Ising model on the rectangular lattice, with J₁, J₂, J₄, J₆, J₇ and h

The infinite rectangular lattice consists of the integer points (x, y), with metric R² = x² + 2y². Each site has a spin σ = ±1, and H = Σ J σᵢσⱼ − Σ h σᵢ, counting each pair once, with couplings labelled by symmetry class.

class | R² | example | pairs per site
1 | 1 | (0,0) to (1,0) | 1
2 | 2 | (0,0) to (0,1) | 1
4 | 4 | (0,0) to (2,0) | 1
6 | 8 | (0,0) to (0,2) | 1
7 | 9 | (0,0) to (1,2) | 2

Bound the ground-state energy per site, E₀, for (J₁, J₂, J₄, J₆, J₇, h) = (5, 1, 2, −1, 1, 15), (10, 1, 6, 9, 4, 7), (10, −7, 10, −9, −2, 5), (6, −1, 5, 7, 5, 47), (10, 1, −1, 2, 1, 26), (12, −4, −4, 7, 12, 74), (5, 3, −1, −1, −1, 12), (8, 6, 9, 5, 7, 37) and (6, −1, −1, 1, −2, 1).

With spatial averages M = ⟨σ⟩ and C = ⟨σᵢσⱼ⟩, the energy per site is E = J₁C₁ + J₂C₂ + J₄C₄ + J₆C₆ + 2J₇C₇ − hM. An inequality that holds in every state of a small cluster can be averaged over all the cluster's symmetry images. That makes it a linear constraint on these moments in any configuration, periodic or not. Below, a, b, c, … are the values on a cluster's sites, in order, and brackets give the classes of their pairs. Each step adds a constraint that the last optimum violates, and minimizes E again. The steps were picked from a wider search, with the final certificate known.

For (5, 1, 2, −1, 1, 15), E = −15M + 5C₁ + C₂ + 2C₄ − C₆ + 2C₇. Term by term, E ≥ −26 at the moments (M, C₁, C₂, C₄, C₆, C₇) = (1, −1, −1, −1, 1, −1).
On the pair a (0,0), b (1,0) [in class 1], L₁ = ⟨(1−a)(1−b)⟩ = 1 − 2M + C₁ ≥ 0. It was −2 at the last optimum; now linear programming gives E ≥ −16 at (1, 1, −1, −1, 1, −1).
On (0,0), (1,2) [in class 7], L₂ = ⟨(1−a)(1−b)⟩ = 1 − 2M + C₇ ≥ 0. It was −2; now E ≥ −12 at (1, 1, −1, −1, 1, 1).
On (0,0), (2,0) [in class 4], L₃ = ⟨(1−a)(1−b)⟩ = 1 − 2M + C₄ ≥ 0. It was −2; now E ≥ −11 at (0, −1, −1, −1, 1, −1).
On the triangle a (0,0), b (2,0), c (1,2) [ab in class 4; ac, bc in 7], ⟨(a+b+c)²⟩ = 3 + 2C₄ + 4C₇ ≥ 1, as the sum is odd, so L₄ = 1 + C₄ + 2C₇ ≥ 0. It was −2; now E ≥ −10 at (1/3, −1/3, −1, −1/3, 1, −1/3).
On (0,0), (0,1) [in class 2], L₅ = ⟨(1−a)(1−b)⟩ = 1 − 2M + C₂ ≥ 0. It was −2/3; now E ≥ −28/3 at (1/3, −1/3, −1/3, −1/3, 1, −1/3).
The certificate is E + 28/3 = 5L₁ + (1/3)L₂ + (7/6)L₃ + (5/6)L₄ + L₅ + (1 − C₆), in which no term is negative. From above, a search of periodic cells suggests σ = −1 only where 2x + 3y ≡ 0, 1 mod 6 (6-site cell). Per cell 4 of 6, 4 of 6, 4 of 6, 0 of 6 and 8 of 12 pairs are antiparallel, which matches the optimum, so E₀ = −28/3.
Relative to the ordering energy (a uniformly random configuration’s energy minus this one’s), 28/3, the gap went 179%, 71%, 29%, 18%, 7.1%, 0, and dropping one constraint reopens it to 71% (L₁), 7.1% (L₂), 13% (L₃), 18% (L₄) or 7.1% (L₅). For general couplings the multipliers are J₁ on L₁, (2J₇ + h − 2J₁ − 2J₂ − 2J₄)/3 on L₂, (4J₄ + h − 2J₁ − 2J₂ − 4J₇)/6 on L₃, (2J₁ + 2J₂ + 2J₄ + 4J₇ − h)/6 on L₄, J₂ on L₅ and −J₆ on (1 − C₆). Varying J₇ alone, the proof holds for 1/2 ≤ J₇ ≤ 11/4. Above 11/4 the structure is beaten by σ = −1 only where x + y ≡ 0 mod 2 (2-site cell), with moments (0, −1, −1, 1, 1, −1).

For (10, 1, 6, 9, 4, 7), E = −7M + 10C₁ + C₂ + 6C₄ + 9C₆ + 8C₇. With L₁ to L₅, E ≥ −26 at (0, −1, −1, −1, −1, 0).
On (0,0), (1,0), (0,2) [ab in 1; ac in 6; bc in 7], (a+b+c)² ≥ 1 gives L₆ = 1 + C₁ + C₆ + C₇ ≥ 0. It was −1; now E ≥ −18 at (0, −1, −1, −1, −1, 1).
On (0,0), (1,0), (2,0) [ab, bc in 1; ac in 4], (a+b+c)² ≥ 1 gives L₇ = 1 + 2C₁ + C₄ ≥ 0. It was −2; now E ≥ −16 at (0, 0, −1, −1, −1, 0).
On (0,0), (0,1), (0,2) [ab, bc in 2; ac in 6], (a+b+c)² ≥ 1 gives L₈ = 1 + 2C₂ + C₆ ≥ 0. It was −2; now E ≥ −15 at (0, 0, 0, −1, −1, 0).
The certificate is E + 15 = (7/2)L₃ + (3/4)L₄ + (13/2)L₆ + (7/4)L₇ + (1/2)L₈ + 2(1 + C₆). Take σ = −1 only where x − y ≡ 0, 1 mod 4 (4-site cell). Per cell 2 of 4, 2 of 4, 4 of 4, 4 of 4 and 4 of 8 pairs are antiparallel, which matches the optimum, so E₀ = −15.
Relative to the ordering energy, 15, the gap went 73%, 20%, 6.7%, 0, and dropping one constraint reopens it to 23% (L₃), 40% (L₆), 13% (L₇) or 6.7% (L₈). Dropping just L₄ costs nothing. As C₇ = (1/4)L₄ + (1/2)L₆ − (1/4)L₇ − (1/2)(1 + C₆), any configuration within ε of E₀ has −(1/4)ε ≤ C₇ ≤ (1/3)ε.

For (10, −7, 10, −9, −2, 5), E = −5M + 10C₁ − 7C₂ + 10C₄ − 9C₆ − 4C₇. With L₁ to L₈, E ≥ −30 at (0, 0, 1, −1, 1, 1).
On the sites of L₆, (a+b−c)² ≥ 1 gives L₉ = 1 + C₁ − C₆ − C₇ ≥ 0. It was −1; now E ≥ −26 at (0, 0, 1, −1, 1, 0).
The certificate is E + 26 = (5/2)L₃ + 3L₇ + 4L₉ + 7(1 − C₂) + (9/2)(1 + C₄) + 5(1 − C₆). Take σ = −1 only where x ≡ 0, 1 mod 4 (4-site cell). Per cell 2 of 4, 0 of 4, 4 of 4, 0 of 4 and 4 of 8 pairs are antiparallel, which matches the optimum, so E₀ = −26.
Relative to the ordering energy, 26, the gap went 15%, 0, and dropping one constraint reopens it to 9.6% (L₃), 3.8% (L₇) or 15% (L₉). For general couplings the multipliers are h/2 on L₃, (J₁ + 2J₇)/2 on L₇, −2J₇ on L₉, −J₂ on (1 − C₂), (2J₄ − J₁ − 2J₇ − h)/2 on (1 + C₄) and 2J₇ − J₆ on (1 − C₆). Varying J₇ alone, the proof holds for −9/2 ≤ J₇ ≤ 0.

For (6, −1, 5, 7, 5, 47), E = −47M + 6C₁ − C₂ + 5C₄ + 7C₆ + 10C₇. With L₁ to L₉, E ≥ −34 at (1, 1, 1, 1, −1, 1).
On (0,0), (0,2) [in class 6], L₁₀ = ⟨(1−a)(1−b)⟩ = 1 − 2M + C₆ ≥ 0. It was −2; now E ≥ −26 at (1/3, −1/3, 1, −1/3, −1/3, −1/3).
On the sites of L₈, (a−b+c)² ≥ 1 gives L₁₁ = 1 − 2C₂ + C₆ ≥ 0. It was −4/3; now E ≥ −76/3 at (1/3, −1/3, 1/3, −1/3, −1/3, −1/3).
On the rectangle a (0,0), b (1,0), c (0,2), d (1,2) [ab, cd in 1; ac, bd in 6; ad, bc in 7], ⟨(a+b+c+d−1)²⟩ = 5 − 8M + 4C₁ + 4C₆ + 4C₇ ≥ 1, so L₁₂ = 1 − 2M + C₁ + C₆ + C₇ ≥ 0. It was −2/3; now E ≥ −24 at (1/2, 0, 1/2, 0, 0, 0).
The certificate is E + 24 = 4L₁ + 8L₂ + 5L₃ + (9/2)L₁₀ + (1/2)L₁₁ + 2L₁₂. Take σ = −1 only at (0,0), (0,3), with periods (2,2), (2,−2) (8-site cell). Per cell 4 of 8, 2 of 8, 4 of 8, 4 of 8 and 8 of 16 pairs are antiparallel, which matches the optimum, so E₀ = −24.
Relative to the ordering energy, 24, the gap went 42%, 8.3%, 5.6%, 0, and dropping one constraint reopens it to 11% (L₁), 67% (L₂), 25% (L₃), 13% (L₁₀), 2.1% (L₁₁) or 5.6% (L₁₂). The simpler choice of σ = −1 only where x − y ≡ 0 mod 4 (4-site cell) has moments (1/2, 0, 0, 0, 0, 0), so the certificate's nonzero term is L₁₁ = 1, and it lies (1/2)·1 = 1/2 above the lower bound.

For (10, 1, −1, 2, 1, 26), E = −26M + 10C₁ + C₂ − C₄ + 2C₆ + 2C₇. With L₁ to L₁₂, E ≥ −14 at (1/2, 0, 0, 1, 0, 0).
The certificate is E + 14 = 9L₁ + L₂ + L₅ + L₁₀ + L₁₂ + (1 − C₄). Take σ = −1 only where 4x + y ≡ 0, 3 mod 8 (8-site cell). Per cell 4 of 8, 4 of 8, 0 of 8, 4 of 8 and 8 of 16 pairs are antiparallel, which matches the optimum, so E₀ = −14.
Relative to the ordering energy, 14, dropping one constraint reopens the gap to 43% (L₁), 14% (L₂), 3.6% (L₅), 4.8% (L₁₀) or 4.8% (L₁₂). As M = 1/2 − (1/4)L₁ − (1/4)L₂ − (1/4)L₁₀ + (1/4)L₁₂, any configuration within ε of E₀ has 1/2 − (1/4)ε ≤ M ≤ 1/2 + (1/4)ε.

For (12, −4, −4, 7, 12, 74), E = −74M + 12C₁ − 4C₂ − 4C₄ + 7C₆ + 24C₇. With L₁ to L₁₂, E ≥ −43 at (1/2, 0, 1/2, 1, 0, 0).
The certificate is E + 43 = 10L₁ + 22L₂ + 3L₁₀ + 2L₁₁ + 2L₁₂ + 4(1 − C₄). Take σ = −1 only where 4x + y ≡ 0, 1 mod 8 (8-site cell). Per cell 4 of 8, 2 of 8, 0 of 8, 4 of 8 and 8 of 16 pairs are antiparallel, which matches the optimum, so E₀ = −43.
Relative to the ordering energy, 43, dropping one constraint reopens the gap to 16% (L₁), 102% (L₂), 4.7% (L₁₀), 4.7% (L₁₁) or 3.1% (L₁₂). The simpler choice of σ = +1 everywhere has moments (1, 1, 1, 1, 1, 1), so the certificate's nonzero term is L₁₂ = 2, and it lies 2·2 = 4 above the lower bound.

For (5, 3, −1, −1, −1, 12), E = −12M + 5C₁ + 3C₂ − C₄ − C₆ − 2C₇. With L₁ to L₁₂, E ≥ −28/3 at (1/3, −1/3, −1/3, 1, −1/3, 1).
On a (0,0), b (1,0), c (0,1), d (1,1), e (0,2), add these lines, whose means follow the arrows:
  −(a + b + c + d) → −4M
  ab + cd → 2C₁
  2ce + ac + bd → 4C₂
  −2be → −2C₇
  ad − bc → 0, in a further class 3, with R² = 3
Over 2⁵ states the least sum is −4, so L₁₃ = 2 − 2M + C₁ + 2C₂ − C₇ ≥ 0. It was −2/3; now E ≥ −9 at (1/2, 0, 0, 1, 0, 1).
The certificate is E + 9 = (7/2)L₁ + 2L₅ + L₉ + (1/2)L₁₃ + (1 − C₄) + (1/2)(1 − C₇). Take σ = −1 only where 2x + y ≡ 0 mod 4 (4-site cell). Per cell 2 of 4, 2 of 4, 0 of 4, 2 of 4 and 0 of 8 pairs are antiparallel, which matches the optimum, so E₀ = −9.
Relative to the ordering energy, 9, the gap went 3.7%, 0, and dropping one constraint reopens it to 19% (L₁), 22% (L₅), 11% (L₉) or 3.7% (L₁₃). For general couplings the multipliers are (2J₁ − 2J₂ + 2J₆ + h)/4 on L₁, (h − 2J₁ − 2J₆)/2 on L₅, −J₆ on L₉, (2J₁ + 2J₂ + 2J₆ − h)/4 on L₁₃, −J₄ on (1 − C₄) and (2J₆ + h − 2J₁ − 2J₂ − 8J₇)/4 on (1 − C₇). Varying J₄ alone, the proof holds for J₄ ≤ 0.

For (8, 6, 9, 5, 7, 37), E = −37M + 8C₁ + 6C₂ + 9C₄ + 5C₆ + 14C₇. With L₁ to L₁₃, E ≥ −23 at (1/3, −1/3, −1/3, −1/3, 1/3, −1/3).
On a (−1,0), b (0,0), c (1,0), d (0,2) [ab, bc in 1; ac in 4; bd in 6; ad, cd in 7], ⟨(a+b+c+d−1)²⟩ = 5 − 8M + 4C₁ + 2C₄ + 2C₆ + 4C₇ ≥ 1, so L₁₄ = 2 − 4M + 2C₁ + C₄ + C₆ + 2C₇ ≥ 0. It was −2/3; now E ≥ −21 at (1/3, 1/3, −1/3, −1/3, −1/3, −1/3).
On the sites of L₁₃, add:
  d − 2b − 3(a + c + e) → −10M
  2ab − cd → C₁
  3(ac + ce) → 6C₂
  3ae → 3C₆
  2be → 2C₇
  2bc − (ad + de) → 0, in class 3
Over 2⁵ states the least sum is −6, so L₁₅ = 6 − 10M + C₁ + 6C₂ + 3C₆ + 2C₇ ≥ 0. It was −2/3; now E ≥ −311/15 at (1/3, 1/5, −1/3, −1/3, −1/15, −1/3).
On a (−1,0), b (1,0), c (0,1), d (0,2) [cd in 2; ac, bc in 3; ab in 4; ad, bd in 7], ⟨(a+b+c+d−1)²⟩ = 5 − 8M + 2C₂ + 2C₄ + 4C₇ + 4C₃ ≥ 1, so 2 − 4M + C₂ + C₄ + 2C₇ + 2C₃ ≥ 0. On a (0,−1), b (−1,0), c (0,0), d (1,0), e (0,1) [bc, cd in 1; ac, ce in 2; ab, ad, be, de in 3; bd in 4; ae in 6], ⟨(a−b+c−d+e)²⟩ = 5 − 4C₁ + 4C₂ + 2C₄ + 2C₆ − 8C₃ ≥ 1, so 2 − 2C₁ + 2C₂ + C₄ + C₆ − 4C₃ ≥ 0. Adding these two with weights 2 and 1 cancels C₃ and leaves L₁₆ = 6 − 8M − 2C₁ + 4C₂ + 3C₄ + C₆ + 4C₇ ≥ 0. It was −4/5; now E ≥ −61/3 at (1/3, 0, −1/3, −1/3, 1/3, −1/3).
The certificate is E + 61/3 = (4/3)L₂ + (13/6)L₃ + (5/6)L₄ + 4L₅ + (9/2)L₁₄ + (1/2)L₁₆. Take σ = −1 only where 2x + 3y ≡ 0, 1, 2, 7 mod 12 (12-site cell). Per cell 6 of 12, 8 of 12, 8 of 12, 4 of 12 and 16 of 24 pairs are antiparallel, which matches the optimum, so E₀ = −61/3.
Relative to the ordering energy, 61/3, the gap went 13%, 3.3%, 2.0%, 0, and dropping one constraint reopens it to 13% (L₂), 11% (L₃), 2.0% (L₄), 6.6% (L₅), 13% (L₁₄) or 2.0% (L₁₆). As M = 1/3 − (1/3)L₂ − (1/6)L₃ + (1/6)L₄, any configuration within ε of E₀ has 1/3 − (1/4)ε ≤ M ≤ 1/3 + (1/5)ε.

For (6, −1, −1, 1, −2, 1), E = −M + 6C₁ − C₂ − C₄ + C₆ − 4C₇. With L₁ to L₁₆, E ≥ −12 at (0, −1, 0, 1, −1, 1).
The certificate is E + 12 = (1/2)L₁ + (1/2)L₁₁ + (11/2)(1 + C₁) + (1 − C₄) + (1/2)(1 + C₆) + 4(1 − C₇). Take σ = −1 only where 2x + y ≡ 0, 1 mod 4 (4-site cell). Per cell 4 of 4, 2 of 4, 0 of 4, 4 of 4 and 0 of 8 pairs are antiparallel, which matches the optimum, so E₀ = −12.
Relative to the ordering energy, 12, dropping one constraint reopens the gap to 8.3% (L₁₁). Dropping just L₁ costs nothing. The simpler choice of σ = −1 only where x − y ≡ 0 mod 3 (3-site cell) has moments (1/3, −1/3, −1/3, −1/3, −1/3, 1/3), so the certificate's nonzero terms are L₁₁ = 4/3, 1 + C₁ = 2/3, 1 − C₄ = 4/3, 1 + C₆ = 2/3 and 1 − C₇ = 2/3, and it lies (1/2)·(4/3) + (11/2)·(2/3) + 4/3 + (1/2)·(2/3) + 4·(2/3) = 26/3 above the lower bound.

The searches whose results were kept took 0.6 s.